Bottom of the lowest band, from local energies, in a simple cubic lattice with space group Pm3̄m

A particle in the infinite continuum has H = −∇² + V, where

V = −0.1 C₁ + 0.05 C₂ + 0.05 C₃
C₁ = cos x + cos y + cos z
C₂ = cos(x + y) + cos(x − y) + cyclic
C₃ = cos 2x + cos 2y + cos 2z

Lengths are in units of a/2π and energies of (2πħ/a)²/2m, for a cube of side a. Reciprocal vectors G = (h, j, l) have integer entries, and |G|² = h² + j² + l². Bound the least energy E₀, which is measured from V's mean. “+ cyclic” adds the two images, under x → y → z → x, of all the terms before it in its sum.

Bounds are rounded outwards (lower ones down, upper ones up). Percentages come from the printed numbers.

Term by term V ≥ −(0.1×3 + 0.05×6 + 0.05×3) = −0.75, and subdividing the cell proves V ≥ v = −0.188. To improve on E₀ ≥ −0.188, write H = (∇ + ∇S)†·(∇ + ∇S) + ε, with S real and periodic. Here ε = V + ∇²S − |∇S|² is the local energy of exp(−S). The first term is nonnegative and annihilates exp(−S), so min ε ≤ E₀ ≤ max ε (Barta).

Build S from C₁, C₂ and C₃. Each symmetrized wave C below has −∇²C = tC, so its coefficient in ∇Cᵢ·∇Cⱼ is that in CᵢCⱼ times (tᵢ + tⱼ − t)/2.

wave | t | size at most
C₁ | 1 | 3
C₂ | 2 | 6
C₃ | 4 | 3
C₄ = cos x cos y cos z | 3 | 1
C₅ = cos 2x cos y + cos 2x cos z + cyclic | 5 | 6
C₆ = cos 2x cos y cos z + cyclic | 6 | 3
C₇ = cos(2x + 2y) + cos(2x − 2y) + cyclic | 8 | 6
C₈ = cos 3x + cos 3y + cos 3z | 9 | 3
C₉ = cos 3x cos y + cos 3x cos z + cyclic | 10 | 6
C₁₀ = cos 4x + cos 4y + cos 4z | 16 | 3

C₁² = 3/2 + C₂ + (1/2) C₃, so |∇C₁|² = 3/2 − (1/2) C₃
C₁C₂ = 2 C₁ + 6 C₄ + C₅, so ∇C₁·∇C₂ = 2 C₁ − C₅
C₁C₃ = (1/2) C₁ + C₅ + (1/2) C₈, so ∇C₁·∇C₃ = C₁ − C₈
C₂² = 3 + 2 C₂ + 2 C₃ + 4 C₆ + (1/2) C₇, so |∇C₂|² = 6 + 2 C₂ − 4 C₆ − C₇
C₂C₃ = C₂ + 2 C₆ + C₉, so ∇C₂·∇C₃ = 2 C₂ − 2 C₉
C₃² = 3/2 + C₇ + (1/2) C₁₀, so |∇C₃|² = 6 − 2 C₁₀

For S = s₁C₁ + s₂C₂ + s₃C₃, ε has mean −1.5 s₁² − 6 s₂² − 6 s₃², and its terms include C₁ times −0.1 − s₁ − 4 s₁s₂ − 2 s₁s₃, C₂ times 0.05 − 2 s₂ − 2 s₂² − 4 s₂s₃ and C₃ times 0.05 − 4 s₃ + 0.5 s₁².

The coefficients −0.1, 0.025 and 0.0125 would make ∇²S cancel V. Tuned for a term-by-term estimate, S = −0.089 C₁ + 0.024 C₂ + 0.013 C₃ gives
ε = −0.0163515 − 0.000142 C₁ − 0.0004 C₂ + 0.0019605 C₃ − 0.004272 C₅ + 0.002304 C₆ + 0.000576 C₇ − 0.002314 C₈ + 0.001248 C₉ + 0.000338 C₁₀.
The waves add up to at most 0.06016 in size, so E₀ ≥ −0.0766.

Tuned for the true minimum, S = −0.082 C₁ + 0.022 C₂ + 0.012 C₃ gives
ε = −0.013854 − 0.008816 C₁ + 0.003976 C₂ + 0.005362 C₃ − 0.003608 C₅ + 0.001936 C₆ + 0.000484 C₇ − 0.001968 C₈ + 0.001056 C₉ + 0.000288 C₁₀.
At (π/2, π/2, π/2), ε ≈ −0.0262, and subdivision proves −0.0277 ≤ ε ≤ 0.097 everywhere.

Since min ε is concave in S, it can be maximized numerically, and then proved by subdivision. The listed waves join S in order of their terms' sizes in the last ε above. The shortfall is measured from the upper end of −0.0163305 ≤ E₀ ≤ −0.0163304, which Ritz's method and a Schur complement give in 875 fully symmetric functions (the ground state is positive, so it has that symmetry).

waves in S | rounded coefficients of C₁, C₂, C₃ | E₀ ≥ | relative shortfall | time
C₁, C₂ and C₃ | −0.082, 0.023, 0.012 | −0.0257 | 57% | 0.3 s
+ C₅, C₉ | −0.085, 0.023, 0.013 | −0.0229 | 40% | 0.95 s
+ C₆, C₇, C₈ | −0.088, 0.024, 0.013 | −0.0179 | 9.6% | 3.6 s
+ C₄, C₁₀ | −0.089, 0.024, 0.013 | −0.01662 | 1.8% | 0.7 s
+ 10 more from the previous row's ε | −0.089, 0.024, 0.013 | −0.016357 | 0.16% | 1.0 s

The dual of the first row minimizes the energy over densities subject only to the uncertainty relation ⟨−∇²⟩ ≥ (1/4) ⟨C₁⟩²/⟨3/2 − (1/2) C₃⟩ and those for other mixtures of C₁, C₂ and C₃. These means are uncertified:

mean of | relaxed density | ground state
C₁ | 0.32 | 0.24
C₂ | −0.15 | −0.09
C₃ | −0.099 | −0.027
−∇² | 0.019 | 0.013

Second-order perturbation theory gives −0.1²×(3/2)/1 − 0.05²×3/2 − 0.05²×(3/2)/4 ≈ −0.01969, which is provably too low, by about 21% of |E₀|.